The Ising ferromagnet in a field on the square-kagome lattice, from its Lee–Yang zeros

The infinite square-kagome lattice has sites A to F in each cell (r₁,r₂). The bonds are A–B, A–C, A–D, A–F(0,−1), B–C(1,0), B–E, B–F(0,−1), C–D, C–E(−1,0), D–E, D–F, E–F and their translates, where a bare letter means cell 0. Relative to all spins up, each bond of unlike spins has weight u = e^(−2βJ) = 2/5, and each down spin z = e^(−2βh) = 2/3. Bound p = lim (ln Z)/N per site.

Bounds, including that on the zeros' angle, are rounded outwards (lower ones down, upper ones up). Gaps come from the printed numbers.

By Lee and Yang all zeros lie at z = e^(iθ), so p is the mean of g(x) = ½ ln(1/9 + (2/3)x) over x = 2 − 2cos θ in [0, 4], and g's derivatives alternate in sign. The cluster expansion p = Σ bₖzᵏ gives cₖ = ⟨cos kθ⟩ = −k bₖ, and then ⟨x⟩ = 2 − 2c₁, ⟨x²⟩ = 6 − 8c₁ + 2c₂, and so on.

A cell has six sites of coordination 4, twelve bonds, four triangles and one four-ring. Expanding the density of down spins on Weitz's tree of self-avoiding walks gives:
b₁ = u⁴, so c₁ = −16/625
b₂ = 2u⁶ − (5/2)u⁸, so c₂ ≈ −0.01311
b₃ = (2/3)u⁶ + 4u⁸ − 14u¹⁰ + (29/3)u¹², so c₃ ≈ −0.01214
b₄ = (25/6)u⁸ + (4/3)u¹⁰ − 54u¹² + (280/3)u¹⁴ − (541/12)u¹⁶, so c₄ ≈ −0.008783
b₅ = (5/3)u⁸ + 14u¹⁰ − (136/3)u¹² − 126u¹⁴ + 549u¹⁶ − (1880/3)u¹⁸ + (3503/15)u²⁰, so c₅ ≈ −0.008284
b₆ = u⁸ + (28/3)u¹⁰ + (62/3)u¹² − (896/3)u¹⁴ + (401/3)u¹⁶ + (6532/3)u¹⁸ − (15034/3)u²⁰ + 4262u²² − (7765/6)u²⁴, so c₆ ≈ −0.008029
The next cₖ are about −0.00762, −0.00667, −0.00588, −0.00525, −0.00484.

For k = 0, 1, …, the moments mₖ = ⟨xᵏ⟩ begin 1, 1282/625, 482702/78125, then about 20.6350, 72.3099, 260.540. The means of (4 − x)xᵏ begin 1218/625, 158298/78125, then about 4.07935, 10.2301, 28.6997. These means, and the rules and series below, use the unrounded cₖ.

A Gauss, Radau or Lobatto rule replaces the spectrum by a few weighted nodes with the same moments up to order K, fixing none, one or both ends of x's range as nodes. The others are the roots of a polynomial that is orthogonal under the weight which vanishes at those ends. The rule integrates a Hermite interpolant of g, whose remainder has one sign, so rules with a node at 0 give lower bounds and the others upper bounds.
K = 1: Lobatto gives (609/1250) g(0) + (641/1250) g(4) ≈ −0.5352 + 0.2620, so p ≥ −0.274.
   Gauss gives g(1282/625), so p ≤ 0.196.
K = 2: Radau gives 0.3190 g(0) + 0.6810 g(3.012) ≈ −0.3505 + 0.2557, so p ≥ −0.095.
   Radau gives 0.6583 g(1.040) + (873/2555) g(4) ≈ −0.072 + 0.175, so p ≤ 0.103.
K = 3: Lobatto gives 0.2356 g(0) + 0.5066 g(2.013) + 0.2578 g(4) ≈ −0.2588 + 0.0947 + 0.1317, so p ≥ −0.033.
   Gauss, from the roots of x² − 4.039x + 2.106, gives 0.4887 g(0.6151) + 0.5113 g(3.424) ≈ −0.159 + 0.223, so p ≤ 0.064.
K = 4: Radau, from the roots of x² − 5.0166x + 5.0510, gives 0.1860 g(0) + 0.4028 g(1.394) + 0.4112 g(3.622) ≈ −0.2043 + 0.0080 + 0.1905, so p ≥ −0.006.
   Radau, from the roots of x² − 3.0359x + 1.0632, gives 0.3873 g(0.4040) + 0.4065 g(2.632) + 0.2062 g(4) ≈ −0.187 + 0.127 + 0.105, so p ≤ 0.045.

Gaps are relative to the last row's midpoint, p ≈ 0.0221, and K = 9 is skipped.
K | p ≥ | p ≤ | gap/p
5 | 0.007 | 0.036 | 131%
6 | 0.013 | 0.030 | 77%
7 | 0.0172 | 0.0265 | 42%
8 | 0.0192 | 0.0248 | 25%
10 | 0.0210 | 0.0231 | 9.5%
11 | 0.0214 | 0.0227 | 5.9%
These rules and 11 exact moments took 2 s. Up to K = 4 the lower rules don't beat the trivial p ≥ 0. The cluster expansion begins with about 0.017067 + 0.0029127 + 0.0011989 + 0.00043372 ≈ 0.02161. Over a range of z, until the bounds grow wide, K = 8 gives:
z | p ≥ | p ≤
1/10 | 0.002629 | 0.002630
1/4 | 0.006883 | 0.006884
1/2 | 0.01495 | 0.01538

The magnetization is M = ⟨(5/9)/(1/9 + (2/3)x)⟩. That function's derivatives have the opposite signs, so the K = 11 rules swap sides and give 0.923 ≤ M ≤ 0.953. The lowest node of the upper rule for p, x = 0.07464, proves that zeros come within 0.275 radians of z = 1.